Interstitial ordering on the fcc lattice, with a hard core, V₄ and V₅

The infinite fcc lattice consists of the integer points (x, y, z) with x + y + z even, with metric R² = x² + y² + z². Each site has an occupation n = 0 or 1, and H = Σ V nᵢnⱼ, counting each pair once, with couplings labelled by symmetry class. No two particles may form a pair of class 1, 2 or 3. The particles model guest atoms in the octahedral holes of an fcc host, ignoring any lower symmetry of the host.

class | R² | example | pairs per site
1 | 2 | (0,0,0) to (1,1,0) | 6
2 | 4 | (0,0,0) to (2,0,0) | 3
3 | 6 | (0,0,0) to (2,1,1) | 12
4 | 8 | (0,0,0) to (2,2,0) | 6
5 | 10 | (0,0,0) to (3,1,0) | 12

Bound the least energy per site E₀ at each filling θ from 0 to close packing, for (V₄, V₅) = (5, 2) and (10, −9).

With spatial averages θ = ⟨n⟩ and P = ⟨nᵢnⱼ⟩, the energy per site is E = 6V₄P₄ + 12V₅P₅. An inequality that holds in every state of a small cluster can be averaged over all the cluster's symmetry images. That makes it a linear constraint on these moments in any configuration, periodic or not. Below, a, b, c, … are the values on a cluster's sites, in order, and brackets give the classes of their pairs. Coexisting domains of two structures attain the chord between their points (θ, E). Kanamori's method proves a chord to be E₀ by writing E minus the chord as a sum of nonnegative terms.

For (5, 2), E = 30P₄ + 24P₅. A search of periodic cells suggests these structures, with moments (θ, P₄, P₅):
I: the empty lattice; (0, 0, 0); E = 0
II: particles only at (0,0,0), with periods (2,2,2), (2,−2,2), (−2,2,2) (16-site cell); (1/16, 0, 0); E = 0
III: particles only where 4x − y + 3z ≡ 0 mod 13 (13-site cell); (1/13, 0, 1/52); E = 6/13
IV: particles only at (0,0,0), with periods (2,2,0), (2,0,2), (0,2,2) (8-site cell); (1/8, 1/8, 0); E = 15/4

Chord I–II is exact, as E = 30P₄ + 24P₅ ≥ 0.
On the 16-site cluster a (0,−1,−1), b (−1,0,−1), c (1,0,−1), d (0,1,−1), e (−1,−1,0), f (1,−1,0), g (0,0,0), k (2,0,0), l (−1,1,0), m (1,1,0), o (0,2,0), p (0,−1,1), r (−1,0,1), s (1,0,1), t (0,1,1), u (0,0,2) [99 pairs excluded; at, bs, cr, dp, em, fl, ko, ku, ou in class 4; ao, au, bk, bu, cu, du, ek, eo, fo, kl, kr, op in 5], the integer N = a+b+c+d+e+f+g+k+l+m+o+p+r+s+t+u has ⟨N⟩ = 16θ and ⟨N²⟩ = 16θ + 18P₄ + 24P₅, so (N−1)(N−2) ≥ 0 gives L₁ = 1 − 16θ + 9P₄ + 12P₅ ≥ 0.
Chord II–III is exact, as E − (32θ − 2) = 2L₁ + 12P₄ ≥ 0.
On the 14-site cluster a (1,0,−1), b (0,1,−1), c (2,1,−1), d (1,2,−1), e (0,0,0), f (2,0,0), g (−1,1,0), k (1,1,0), l (0,2,0), m (2,2,0), o (1,0,1), p (0,1,1), r (2,1,1), s (1,2,1) [81 pairs excluded; as, br, cp, do, em, fl in 4; cg, fg, gm, gr in 5], N = a+b+c+d+e+f+g+k+l+m+o+p+r+s has ⟨N⟩ = 14θ and ⟨N²⟩ = 14θ + 12P₄ + 8P₅, so (N−1)(N−2) ≥ 0 gives L₂ = 1 − 14θ + 6P₄ + 4P₅ ≥ 0.
On a (1,0,−1), b (0,1,−1), c (2,1,−1), d (1,2,−1), e (1,−1,0), f (0,0,0), g (2,0,0), k (−1,1,0), l (1,1,0), m (0,2,0), o (2,2,0), p (1,0,1), r (0,1,1), s (2,1,1), t (1,2,1) [90 pairs excluded; at, bs, cr, dp, ek, fo, gm in 4; ck, de, em, eo, et, gk, ko, ks in 5], N = a+b+c+d+e+f+g+k+l+m+o+p+r+s+t has ⟨N⟩ = 15θ and ⟨N²⟩ = 15θ + 14P₄ + 16P₅, so (N−1)(N−2) ≥ 0 gives L₃ = 1 − 15θ + 7P₄ + 8P₅ ≥ 0.
Chord III–IV is exact, as E − ((342/5)θ − 24/5) = (18/5)L₂ + (6/5)L₃ ≥ 0.
On the tetrahedron a (−2,0,0), b (1,1,0), c (0,2,0), d (1,0,1) [bc, bd, cd excluded; ac in 4; ab, ad in 5], N = b+c+d−a has ⟨N⟩ = 2θ and ⟨N²⟩ = 4θ − 2P₄ − 4P₅, so N(N−1) ≥ 0 gives L₄ = θ − P₄ − 2P₅ ≥ 0.
Also 1/8 − θ = (1/8)L₂ + (3/4)L₄ + P₅, so IV is close-packed.

So at chemical potential μ the ground state has θ = 1/16 for 0 < μ < 32 and θ = 1/13 for 32 < μ < 342/5. A linear program at fixed θ also bounds E₀, starting from the range that the one-site moment leaves each term alone (Fréchet's inequalities). The table gives its bound at the θ of II, III and IV as larger clusters are admitted, and the worst gap there, relative to |E| = 15/4 of IV.

θ | 1/16 | 1/13 | 1/8 | gap
each term alone (Fréchet) | 0 | 0 | 0 | 100%
plus L on ≤ 4 sites | 0 | 0 | 0 | 100%
plus L on ≤ 14 sites | 0 | 5/13 | 15/4 | 2.1%
plus L on ≤ 15 sites | 0 | 6/13 | 15/4 | 0
plus L on ≤ 16 sites | 0 | 6/13 | 15/4 | 0

For (10, −9), E = 60P₄ − 108P₅. The candidates are:
I: θ = 0, E = 0
III: θ = 1/13, E = −27/13
V: particles only where 3x + 9y − z ≡ 0 mod 24 (12-site cell); (1/12, 1/72, 1/48); E = −17/12
IV: θ = 1/8, E = 15/2

On a (1,0,−1), b (0,0,0), c (2,0,0), d (1,3,0), e (1,0,1) [ab, ac, ae, bc, be, ce excluded; ad, bd, cd, de in 5], N = a+b+c−d+e has ⟨N⟩ = 3θ and ⟨N²⟩ = 5θ − 8P₅, so N(N−1) ≥ 0 gives L₅ = θ − 4P₅ ≥ 0.
Chord I–III is exact, as E + 27θ = 27L₅ + 60P₄ ≥ 0.
Chord III–V is exact, as E − (103θ − 10) = 10L₂ + 37L₅ ≥ 0.
On a (1,0,−1), b (0,1,−1), c (2,1,−1), d (1,2,−1), e (1,−1,0), f (0,0,0), g (2,0,0), k (−1,1,0), l (1,1,0), m (0,2,0), o (2,2,0), p (0,−1,1), r (2,−1,1), s (−1,0,1), t (1,0,1), u (0,1,1), v (2,1,1), w (−1,2,1), β (1,2,1), γ (1,−1,2), ζ (0,0,2), η (2,0,2), κ (−1,1,2), ξ (1,1,2), π (0,2,2), ρ (2,2,2), add these lines, whose means follow the arrows:
  −6(c + d + o + r + v + w + β + γ + η + κ + ξ + π) − 12(g + m + ζ + ρ) − 18(f + l + t + u) → −192θ
  6(cu + dt + fo + fη + fπ + gm + gζ + gρ + lγ + lκ + mζ + mρ + ru + tw + ζρ) − 12(as + bp + ek) → 54P₄
  3(cρ + dρ + rρ + wρ + γρ + κρ) − 6(aζ + bζ + cξ + dξ + em + gk + gs + mp + rβ + vw + vκ + βγ) − 12(aξ + bξ + eβ + kv + pβ + sv) → −126P₅
  12fρ − 2(aw + br + cp + ds + eκ + kγ) → 0, in a further class 6, with R² = 12
  6(aρ + bρ + eρ + kρ + pρ + sρ) + 3(cw + cγ + cζ + dr + dζ + dκ + gw + gκ + mr + mγ + rκ + wγ) − 6(aκ + aπ + bγ + bη + cs + dp + ew + eπ + kr + kη + op + os) → 0, in a further class 7, with R² = 14
Over 300 allowed states the least sum is −18, so L₆ = 3 − 32θ + 9P₄ − 21P₅ ≥ 0.
On a cluster of 25 sites, optimized weights (not listed), checked on all 214 allowed states, give L₇ = 1 − 8θ − 15P₅ ≥ 0.
Chord V–IV is not proved: E − (214θ − 991/51) = (133/17)L₂ + (74/51)L₆ + (370/51)L₇ ≥ 0 falls 37/204 short, at moments (3/34, 4/153, 1/51) for which no structure was found.
So θ = 1/13 for −27 < μ < 103. This leaves out the structures next to an unproved chord.

The searches whose results were kept took 0.4 s, with candidate clusters and inequalities already listed.